# Aronszajn's intermediate Hamiltonians, which keep a few squares of a positive perturbation: one C–N π bond and one N–Cl σ bond of the molecule C=NCl

The molecule CH₂ClN (SMILES C=NCl). Bond lengths in Å: C–N 1.25; N–Cl 1.71. We keep 4 electrons in 4 localized RHF/6-31G orbitals, and freeze the other 28. Filled in the mean field: 1 = σ(N–Cl), 2 = π(C–N). Empty: 3 = π*(C–N), 4 = σ*(N–Cl). The exchange integrals (pq|pq) listed below are rounded up, to keep the repulsion positive.

H = Σ h_pq E_pq + ½ Σ (pq|rs) (E_pq E_rs − δ_qr E_ps), where E_pq = a†_p↑ a_q↑ + a†_p↓ a_q↓. It is defined by these rounded integrals, in units of 10 millihartree, with h_pq = h_qp and (pq|rs) = (qp|rs) = (rs|pq). Any others are zero.
h11 = −220, h22 = −180, h33 = −143, h44 = −150, h14 = −28, h23 = 26
(11|11) = 61, (11|22) = 40, (11|33) = 39, (11|44) = 56, (22|22) = 51, (22|33) = 50, (22|44) = 41, (33|33) = 53, (33|44) = 40, (44|44) = 56
(12|12) = 2, (13|13) = 2, (14|14) = 17, (23|23) = 16, (24|24) = 2, (34|34) = 2
(11|14) = 5, (11|23) = −11, (22|14) = 12, (22|23) = −5, (33|14) = 12, (33|23) = −2, (44|14) = 8, (44|23) = −12
(12|13) = −1, (12|24) = 1, (12|34) = −1, (13|24) = −1, (13|34) = 1, (14|23) = −6, (24|34) = −1

Proved bounds are rounded outwards, and the gaps between them come from the printed numbers. Means, estimates and other approximate numbers below are rounded one at a time, so a list of them can miss its exact total in the last digit, and one that shows as zero may just be small.

Let E be the lowest energy of 4 electrons in a singlet. The plan is to write H = B + V, where B's spectrum is known and V is positive, and then to keep just enough of V. We use the whole space to decide what to keep. But the proof needs V's action on only a few states, so it also works when there are infinitely many, provided that B has only finitely many levels, and no continuum, below E. Write n1 = E_11, T12 = E_12 + E_21 and so on.

## A trial state

H is small enough to diagonalize numerically, so we use the ground state and its energy to choose a short trial state, allowing up to nine configurations and 30 determinants in all. For an upper bound, mix these configurations, where |2200⟩ means a†_1↑ a†_1↓ a†_2↑ a†_2↓ acting on the vacuum, and so on:
φ1 = |2200⟩
φ2 = |2020⟩
φ3 = |0202⟩
φ4 = |↑↑↓↓⟩ − 2|↑↓↑↓⟩ + |↑↓↓↑⟩ + |↓↑↑↓⟩ − 2|↓↑↓↑⟩ + |↓↓↑↑⟩
φ5 = |0022⟩
φ6 = |2002⟩
φ7 = |0220⟩
The determinant |2200⟩ has the energy −2·220 − 2·180 + 61 + 51 + 4·40 − 2·2 = −532. By the Slater–Condon rules, the lower triangle of ⟨φi|H + 532|φj⟩ is
φ1: 0
φ2: 16, 72
φ3: 17, 0, 139
φ4: −36, −30, −30, 1434
φ5: 0, 17, 16, −36, 211
φ6: 2, 2, 2, 6, 2, 99
φ7: 2, 2, 2, 6, 2, 0, 158
Take ψ = 200 φ1 − 41 φ2 − 23 φ3 + 4 φ4 + 6 φ5 − 3 φ6 − 2 φ7. Then ⟨ψ|H + 532|ψ⟩ = −252002 and ⟨ψ|ψ⟩ = 42451, so E ≤ −532 − 252002/42451 ≤ −537.93.

## Choosing the solvable part

Taking V to be the whole repulsion would leave a lowest energy of about −846, which is far too low. So put only the repulsion of the density's fluctuation into V. That is ½ Σ (pq|rs) δE_pq δE_rs, with each δE measured from its mean in φ1, and an exact Cholesky factorization shows that it is a sum of squares. What it leaves of H is
−384 − 59 n1 − 33.5 n2 − 1.5 n3 + 5.5 n4 − 1.5 T14 − 1.5 T23
Squaring a_p ± a_q and its adjoint bounds each ±T_pq by n_p + n_q, by 4 − n_p − n_q, and so by 2. Use the first if φ1 has fewer than two electrons in p and q, the second if it has more, and otherwise 2. Putting those squares into V too leaves
B = −390 − 59 n1 − 33.5 n2 − 1.5 n3 + 5.5 n4

From here on, measure energies from −532, so that the upper bound from ψ is −5.93. With the occupations written in a row, the lowest of B's 20 singlet levels are
−43 for 2200, −11 for 2110, −4 for 2101, 14.5 for 1210, 21 for 2020
Each square that we keep will have rank one, so adding it to B can lift only one level past a given energy. So a tight bound needs a square for each level of B below E. If no level lies between E and the energy of ψ, that is two squares.

## Keeping one square

Since V = H − B is positive, the Cauchy–Schwarz inequality gives V ≥ V|ψ⟩⟨ψ|V/⟨ψ|V|ψ⟩. More generally, for several states u,
V ≥ Σ V|u_j⟩ (S⁻¹)_jk ⟨u_k|V, with S_jk = ⟨u_j|V|u_k⟩,
because the difference is (1 − R)† V (1 − R), for R = Σ |u_j⟩ (S⁻¹)_jk ⟨u_k|V. Call B plus the right-hand side H′. It acts on each u just as H does, so it is best to start with a good trial state.
For the normalized ψ, V has a mean of about 32.3, and Vψ has a length of about 38.2, with 89% of its weight on 2200, 7.5% on 0202 and 1.9% on 2020, leaving out any smaller parts.

The lowest levels of H′ are now about −11.12, −5.83 and −4.00. In its lowest state, the part of V that has been left out has a mean of about 59.43.

## The second square

Let w be the lowest state of H′, normalized, and V′ the part of V that is left out. Adding a state χ to the u raises the energy of w by ⟨χ|V′|w⟩²/⟨χ|V′|χ⟩, but the lowest level can't rise past the present second one. For each new square, we evaluate that formula for every configuration of up to six determinants that the u don't already span. The leading candidates are those in the top three, either by that formula or by their weight in w. Here are the leading candidates out of 20 configurations, with computed values.

|2200⟩: weight 0.025 in w, raises its energy by 0.36, new lowest level −10.97
|2↑↓0⟩ − |2↓↑0⟩: weight 0.974 in w, raises its energy by 59.42, new lowest level −5.98
|2020⟩: weight 0.001 in w, raises its energy by 0.46, new lowest level −10.94
|↑20↓⟩ − |↓20↑⟩: weight 0.000 in w, raises its energy by 1.83, new lowest level −10.52
|0↑↓2⟩ − |0↓↑2⟩: weight 0.000 in w, raises its energy by 3.93, new lowest level −8.80

Take χ1 = |2↑↓0⟩ − |2↓↑0⟩. For the normalized χ1, V has a mean of about 61.0, and Vχ1 has a length of about 65.4, with 87% of its weight on 2110, 6.8% on 0112, 2.8% on 1201 and 2.8% on 1021, leaving out any smaller parts.

The lowest levels of H′ are now about −5.98, −4.00 and 14.50. In its lowest state, the part of V that has been left out has a mean of about 0.06.
The lowest level is now within about 12% of the upper bound, which is our rule for stopping.

## Proving the bound

Completing squares in two different orders shows that the number of levels of H′ below L is the number of levels of B below L, less the number of negative eigenvalues of the Weinstein–Aronszajn matrix
W_jk = S_jk + ⟨u_j|V (B − L)⁻¹ V|u_k⟩.
Take L = −5.99, which has two levels of B below it. With the states as written, and not normalized, the lower triangle of W is about
ψ: −7137
χ1: 3043, −1346
Gaussian elimination in exact arithmetic, on the unrounded matrix, gives pivots of about −7137 and −48, of which two are negative. So H′ has no level below L, and E ≥ −532 − 5.99 = −537.99.

## Result

So −537.99 ≤ E ≤ −537.93 is proved for this Hamiltonian. The window is 0.06 wide (about 0.60 millihartree), against the 5.93 by which the upper bound lies below the mean-field determinant. Diagonalizing in floating point gives E ≈ −537.96, which isn't part of the proof.

# The same method for 4 electrons in 4 orbitals of Ti(CO)₃

Ti(CO)₃, trigonal planar at the metal. It lies in the xz plane. Bond lengths in Å: Ti–C2, Ti–C4, Ti–C6 1.97; C2–O3 1.15. We keep 4 electrons in 4 localized ROHF/6-31G orbitals of the triplet, and freeze the other 60. Filled in the mean field: 1 = πx(Ti–C2). Half filled: 2 = σ(C4–Ti–C6), 3 = dxy(Ti). Empty: 4 = πx*(Ti–C2–O3). The exchange integrals (pq|pq) listed below are rounded up, to keep the repulsion positive.

H = Σ h_pq E_pq + ½ Σ (pq|rs) (E_pq E_rs − δ_qr E_ps), where E_pq = a†_p↑ a_q↑ + a†_p↓ a_q↓. It is defined by these rounded integrals, in millihartree, with h_pq = h_qp and (pq|rs) = (qp|rs) = (rs|pq). Any others are zero.
h11 = −1286, h22 = −1139, h33 = −1455, h44 = −939, h14 = −170
(11|11) = 336, (11|22) = 273, (11|33) = 363, (11|44) = 343, (22|22) = 308, (22|33) = 344, (22|44) = 240, (33|33) = 589, (33|44) = 338, (44|44) = 438
(12|12) = 22, (13|13) = 10, (14|14) = 93, (23|23) = 9, (24|24) = 8, (34|34) = 8
(11|14) = 12, (22|14) = 60, (33|14) = 107, (44|14) = −45
(12|24) = 10, (13|34) = 8

Let E be the lowest energy of 4 electrons in a triplet.

## A trial state

H is small enough to diagonalize numerically, so we use the ground state and its energy to choose a short trial state, allowing up to nine configurations and 30 determinants in all. For an upper bound, mix these configurations, where |2↑↑0⟩ means a†_1↑ a†_1↓ a†_2↑ a†_3↑ acting on the vacuum, and so on:
φ1 = |2↑↑0⟩
φ2 = |0↑↑2⟩
φ3 = 2|↑↑↑↓⟩ − |↑↑↓↑⟩ − |↑↓↑↑⟩
The determinant |2↑↑0⟩ has the energy −2·1286 − 1139 − 1455 + 336 + 2·273 + 2·363 + 344 − 22 − 10 − 9 = −3255. By the Slater–Condon rules, the lower triangle of ⟨φi|H + 3255|φj⟩ is
φ1: 0
φ2: 93, 696
φ3: 36, −150, 1670
Take ψ = 100 φ1 − 14 φ2 − 3 φ3. Then ⟨ψ|H + 3255|ψ⟩ = −143154 and ⟨ψ|ψ⟩ = 10250, so E ≤ −3255 − 143154/10250 ≤ −3268.9.

## Choosing the solvable part

Taking V to be the whole repulsion would leave a lowest energy of about −5404, which is far too low. So put only the repulsion of the density's fluctuation into V. That is ½ Σ (pq|rs) δE_pq δE_rs, with each δE measured from its mean in φ1, and an exact Cholesky factorization shows that it is a sum of squares. What it leaves of H is
−2736.5 − 208.5 n1 − 114.5 n2 − 104 n3 + 51.5 n4 + 28.5 T14
Squaring a_p ± a_q and its adjoint bounds each ±T_pq by n_p + n_q, by 4 − n_p − n_q, and so by 2. Use the first if φ1 has fewer than two electrons in p and q, the second if it has more, and otherwise 2. Putting those squares into V too leaves
B = −2793.5 − 208.5 n1 − 114.5 n2 − 104 n3 + 51.5 n4

From here on, measure energies from −3255, so that the upper bound from ψ is −13.9. With the occupations written in a row, the lowest of B's 15 triplet levels are
−174 for 2110, −80 for 1210, −69.5 for 1120, −18.5 for 2101, −8 for 2011, 75.5 for 1201, 86 for 1111 (three states)
Each square that we keep will have rank one, so adding it to B can lift only one level past a given energy. So a tight bound needs a square for each level of B below E. If no level lies between E and the energy of ψ, that is four squares.

## Keeping one square

For the normalized ψ, V has a mean of about 149, and Vψ has a length of about 165, with 91% of its weight on 2110 and 8.4% on 0112, leaving out any smaller parts.

The lowest levels of H′ are now about −80.0, −69.5 and −18.5. In its lowest state, the part of V that has been left out has a mean of about 180.0.

## The second square

Here are the leading candidates out of 15 configurations, with computed values.

|2↑↑0⟩: weight 0.000 in w, raises its energy by 0.0, new lowest level −80.0
|2↑0↑⟩: weight 0.000 in w, raises its energy by 0.0, new lowest level −80.0
|20↑↑⟩: weight 0.000 in w, raises its energy by 0.4, new lowest level −79.9
|↑2↑0⟩: weight 1.000 in w, raises its energy by 180.0, new lowest level −69.5
|02↑↑⟩: weight 0.000 in w, raises its energy by 7.9, new lowest level −75.6

Take χ1 = |↑2↑0⟩. For the normalized χ1, V has a mean of about 180, and Vχ1 has a length of about 185, with 95% of its weight on 1210 and 4.5% on 0211, leaving out any smaller parts.

The lowest levels of H′ are now about −69.5, −18.5 and −14.6. In its lowest state, the part of V that has been left out has a mean of about 224.5.

## The third square

|2↑↑0⟩: weight 0.000 in w, raises its energy by 0.0, new lowest level −69.5
|2↑0↑⟩: weight 0.000 in w, raises its energy by 0.2, new lowest level −69.5
|↑↑20⟩: weight 1.000 in w, raises its energy by 224.5, new lowest level −18.6
|0↑2↑⟩: weight 0.000 in w, raises its energy by 30.2, new lowest level −54.5

Take χ2 = |↑↑20⟩. For the normalized χ2, V has a mean of about 225, and Vχ2 has a length of about 241, with 87% of its weight on 1120 and 13% on 0121, leaving out any smaller parts.

The lowest levels of H′ are now about −18.6, −14.6 and −8.4. In its lowest state, the part of V that has been left out has a mean of about 307.3.

## The fourth square

|2↑0↑⟩: weight 0.998 in w, raises its energy by 307.3, new lowest level −14.6
|↑↑02⟩: weight 0.000 in w, raises its energy by 44.1, new lowest level −14.6
|0↑2↑⟩: weight 0.000 in w, raises its energy by 0.7, new lowest level −18.3

Take χ3 = |2↑0↑⟩. For the normalized χ3, V has a mean of about 309, and Vχ3 has a length of about 340, with 82% of its weight on 2101 and 18% on 1102, leaving out any smaller parts.

The lowest levels of H′ are now about −14.6, −8.4 and 75.5. In its lowest state, the part of V that has been left out has a mean of about 1.5.
The lowest level is now within about 12% of the upper bound, which is our rule for stopping.

## Proving the bound

Take L = −14.7, which has four levels of B below it. With the states as written, and not normalized, the lower triangle of W is about
ψ: −647
χ1: 0, −293
χ2: 0, 0, −676
χ3: 0, 0, −683, −24658
Gaussian elimination in exact arithmetic, on the unrounded matrix, gives pivots of about −647, −293, −676 and −23968, of which four are negative. So H′ has no level below L, and E ≥ −3255 − 14.7 = −3269.7.

## Result

So −3269.7 ≤ E ≤ −3268.9 is proved for this Hamiltonian. The window is 0.8 millihartree wide, against the 13.9 by which the upper bound lies below the mean-field determinant. Diagonalizing in floating point gives E ≈ −3269.2, which isn't part of the proof.

# The same method for 5 electrons in 4 orbitals of NC···Cl···SCH₃ with Cl 2.98 Å from C2 and 2.17 Å from S

The reacting complex NC···Cl···SCH₃, with Cl 2.98 Å from C2 and 2.17 Å from S, in a straight line. We keep 5 electrons in 4 localized ROHF/6-31G* orbitals of the doublet, and freeze the other 50. Filled in the mean field: 1 = σ(Cl–S), 2 = p(S). Half filled: 3 = sp(C2). Empty: 4 = σ*(Cl–S). The exchange integrals (pq|pq) listed below are rounded up, to keep the repulsion positive.

H = Σ h_pq E_pq + ½ Σ (pq|rs) (E_pq E_rs − δ_qr E_ps), where E_pq = a†_p↑ a_q↑ + a†_p↓ a_q↓. It is defined by these rounded integrals, in units of 5 millihartree, with h_pq = h_qp and (pq|rs) = (qp|rs) = (rs|pq). Any others are zero.
h11 = −402, h22 = −332, h33 = −239, h44 = −306, h13 = −6, h14 = 17, h34 = 10
(11|11) = 104, (11|22) = 66, (11|33) = 33, (11|44) = 85, (22|22) = 96, (22|33) = 22, (22|44) = 74, (33|33) = 130, (33|44) = 31, (44|44) = 83
(12|12) = 3, (13|13) = 2, (14|14) = 23, (24|24) = 4, (34|34) = 1
(11|13) = 5, (11|14) = 8, (11|34) = −2, (22|13) = 4, (22|14) = −18, (22|34) = −4, (33|13) = −7, (33|14) = 7, (33|34) = 7, (44|13) = 4, (44|14) = −3, (44|34) = −3
(12|24) = −3, (13|14) = −1, (13|34) = −1, (14|34) = 2

Let E be the lowest energy of 5 electrons in a doublet.

## A trial state

H is small enough to diagonalize numerically, so we use the ground state and its energy to choose a short trial state, allowing up to nine configurations and 30 determinants in all. For an upper bound, mix these configurations, where |22↑0⟩ means a†_1↑ a†_1↓ a†_2↑ a†_2↓ a†_3↑ acting on the vacuum, and so on:
φ1 = |22↑0⟩
φ2 = |02↑2⟩
φ3 = |20↑2⟩
φ4 = |↑202⟩
The determinant |22↑0⟩ has the energy −2·402 − 2·332 − 239 + 104 + 96 + 4·66 + 2·33 + 2·22 − 2·3 − 2 = −1141. By the Slater–Condon rules, the lower triangle of ⟨φi|H + 1141|φj⟩ is
φ1: 0
φ2: 23, 198
φ3: 4, 3, 92
φ4: −2, 8, 0, 206
Take ψ = 50 φ1 − 6 φ2 − 2 φ3 + φ4. Then ⟨ψ|H + 1141|ψ⟩ = −7122 and ⟨ψ|ψ⟩ = 2541, so E ≤ −1141 − 7122/2541 ≤ −1143.80.

## Choosing the solvable part

Taking V to be the whole repulsion would leave a lowest energy of about −1779, which is far too low. So put only the repulsion of the density's fluctuation into V. That is ½ Σ (pq|rs) δE_pq δE_rs, with each δE measured from its mean in φ1, and an exact Cholesky factorization shows that it is a sum of squares. What it leaves of H is
−839 − 95 n1 − 37.5 n2 − 65.5 n3 − 12.5 n4 + 5 T13 + 3.5 T14 + 3.5 T34
Squaring a_p ± a_q and its adjoint bounds each ±T_pq by n_p + n_q, by 4 − n_p − n_q, and so by 2. Use the first if φ1 has fewer than two electrons in p and q, the second if it has more, and otherwise 2. Putting those squares into V too leaves
B = −866 − 90 n1 − 37.5 n2 − 64 n3 − 16 n4

From here on, measure energies from −1141, so that the upper bound from ψ is −2.80. With the occupations written in a row, the lowest of B's 20 doublet levels are
−70.5 for 2120, −49 for 2021, −44 for 2210, −22.5 for 2111 (two states), −18 for 1220, −1 for 2012, 3.5 for 1121 (two states), 4 for 2201
Each square that we keep will have rank one, so adding it to B can lift only one level past a given energy. So a tight bound needs a square for each level of B below E. If no level lies between E and the energy of ψ, that is six squares.

## Keeping one square

For the normalized ψ, V has a mean of about 39.0, and Vψ has a length of about 42.4, with 92% of its weight on 2210 and 7.6% on 0212, leaving out any smaller parts.

The lowest levels of H′ are now about −70.50, −49.00 and −22.50. In its lowest state, the part of V that has been left out has a mean of about 132.50.

## The second square

Here are the leading candidates out of 20 configurations, with computed values.

|22↑0⟩: weight 0.000 in w, raises its energy by 0.00, new lowest level −70.50
|220↑⟩: weight 0.000 in w, raises its energy by 0.00, new lowest level −70.50
|2↑20⟩: weight 1.000 in w, raises its energy by 132.50, new lowest level −49.00
2|↑↑2↓⟩ − |↑↓2↑⟩ − |↓↑2↑⟩: weight 0.000 in w, raises its energy by 4.71, new lowest level −69.01
|0↑22⟩: weight 0.000 in w, raises its energy by 3.22, new lowest level −69.01

Take χ1 = |2↑20⟩. For the normalized χ1, V has a mean of about 132.5, and Vχ1 has a length of about 139.3, with 90% of its weight on 2120, 5.8% on 1121 and 2.7% on 0122, leaving out any smaller parts.

The lowest levels of H′ are now about −49.00, −23.53 and −22.50. In its lowest state, the part of V that has been left out has a mean of about 171.99.

## The third square

|22↑0⟩: weight 0.000 in w, raises its energy by 0.15, new lowest level −48.92
|202↑⟩: weight 1.000 in w, raises its energy by 171.99, new lowest level −23.53
|20↑2⟩: weight 0.000 in w, raises its energy by 1.31, new lowest level −48.56
|↑022⟩: weight 0.000 in w, raises its energy by 8.05, new lowest level −46.62
|02↑2⟩: weight 0.000 in w, raises its energy by 0.00, new lowest level −49.00

Take χ2 = |202↑⟩. For the normalized χ2, V has a mean of about 172.0, and Vχ2 has a length of about 176.3, with 95% of its weight on 2021 and 4.4% on 1022, leaving out any smaller parts.

The lowest levels of H′ are now about −23.53, −22.50 and −18.01. In its lowest state, the part of V that has been left out has a mean of about 49.92.

## The fourth square

|2↑↓↑⟩ − |2↓↑↑⟩: weight 0.238 in w, raises its energy by 9.54, new lowest level −23.34
2|2↑↑↓⟩ − |2↑↓↑⟩ − |2↓↑↑⟩: weight 0.714 in w, raises its energy by 36.63, new lowest level −22.83
2|↑↑2↓⟩ − |↑↓2↑⟩ − |↓↑2↑⟩: weight 0.005 in w, raises its energy by 0.96, new lowest level −23.40
2|↑↑↓2⟩ − |↑↓↑2⟩ − |↓↑↑2⟩: weight 0.000 in w, raises its energy by 2.29, new lowest level −22.85

Take χ3 = 2|2↑↑↓⟩ − |2↑↓↑⟩ − |2↓↑↑⟩. For the normalized χ3, V has a mean of about 56.0, and Vχ3 has a length of about 60.0, with 87% of its weight on 2111, 8.1% on 1112 and 4.2% on 2120, leaving out any smaller parts.

The lowest levels of H′ are now about −22.83, −18.01 and −5.11. In its lowest state, the part of V that has been left out has a mean of about 49.87.

## The fifth square

|2↑↓↑⟩ − |2↓↑↑⟩: weight 0.979 in w, raises its energy by 49.42, new lowest level −18.01
|↑↓2↑⟩ − |↓↑2↑⟩: weight 0.001 in w, raises its energy by 0.16, new lowest level −22.80
2|↑↑2↓⟩ − |↑↓2↑⟩ − |↓↑2↑⟩: weight 0.002 in w, raises its energy by 0.34, new lowest level −22.78
|↑↓↑2⟩ − |↓↑↑2⟩: weight 0.000 in w, raises its energy by 0.81, new lowest level −22.39
2|↑↑↓2⟩ − |↑↓↑2⟩ − |↓↑↑2⟩: weight 0.000 in w, raises its energy by 2.10, new lowest level −21.71

Take χ4 = |2↑↓↑⟩ − |2↓↑↑⟩. For the normalized χ4, V has a mean of about 51.0, and Vχ4 has a length of about 53.2, with 92% of its weight on 2111, 6.1% on 1112 and 1.8% on 2120, leaving out any smaller parts.

The lowest levels of H′ are now about −18.01, −5.40 and −3.09. In its lowest state, the part of V that has been left out has a mean of about 121.82.

## The sixth square

|22↑0⟩: weight 0.000 in w, raises its energy by 0.05, new lowest level −17.99
|↑220⟩: weight 0.999 in w, raises its energy by 121.82, new lowest level −5.40
|↑2↓↑⟩ − |↓2↑↑⟩: weight 0.000 in w, raises its energy by 0.78, new lowest level −17.69
2|↑2↑↓⟩ − |↑2↓↑⟩ − |↓2↑↑⟩: weight 0.000 in w, raises its energy by 1.02, new lowest level −17.63
|↑022⟩: weight 0.000 in w, raises its energy by 0.10, new lowest level −17.99

Take χ5 = |↑220⟩. For the normalized χ5, V has a mean of about 122.0, and Vχ5 has a length of about 122.6, with 99% of its weight on 1220, leaving out any smaller parts.

The lowest levels of H′ are now about −5.40, −3.09 and −1.30. In its lowest state, the part of V that has been left out has a mean of about 118.90.

## The seventh square

|↑↓2↑⟩ − |↓↑2↑⟩: weight 0.271 in w, raises its energy by 44.95, new lowest level −3.09
2|↑↑2↓⟩ − |↑↓2↑⟩ − |↓↑2↑⟩: weight 0.490 in w, raises its energy by 83.24, new lowest level −3.09
|0↑22⟩: weight 0.004 in w, raises its energy by 2.60, new lowest level −4.52

Take χ6 = 2|↑↑2↓⟩ − |↑↓2↑⟩ − |↓↑2↑⟩. For the normalized χ6, V has a mean of about 154.0, and Vχ6 has a length of about 158.5, with 96% of its weight on 1121 and 2.9% on 2120, leaving out any smaller parts.

The lowest levels of H′ are now about −3.09, −1.30 and 0.30. In its lowest state, the part of V that has been left out has a mean of about 2.62.
The lowest level is now within about 12% of the upper bound, which is our rule for stopping.

## Proving the bound

Take L = −3.09, which has six levels of B below it. With the states as written, and not normalized, the lower triangle of W is about
ψ: −15.59
χ1: 0, 38.15
χ2: −32.30, 0, −366.2
χ3: 0, −67.80, 0, −605.7
χ4: 0, 18.70, 0, −36.55, −160.7
χ5: −102.2, 0, −38.11, 0, 0, −872.2
χ6: 0, −1607, 0, −395.0, 137.0, 0, 22727
Gaussian elimination in exact arithmetic, on the unrounded matrix, gives pivots of about −16, 38, −299, −726, −170, −101 and −25194, of which six are negative. So H′ has no level below L, and E ≥ −1141 − 3.09 = −1144.09.

## Result

So −1144.09 ≤ E ≤ −1143.80 is proved for this Hamiltonian. The window is 0.29 wide (about 1.4 millihartree), against the 2.8 by which the upper bound lies below the mean-field determinant. Diagonalizing in floating point gives E ≈ −1143.87, which isn't part of the proof.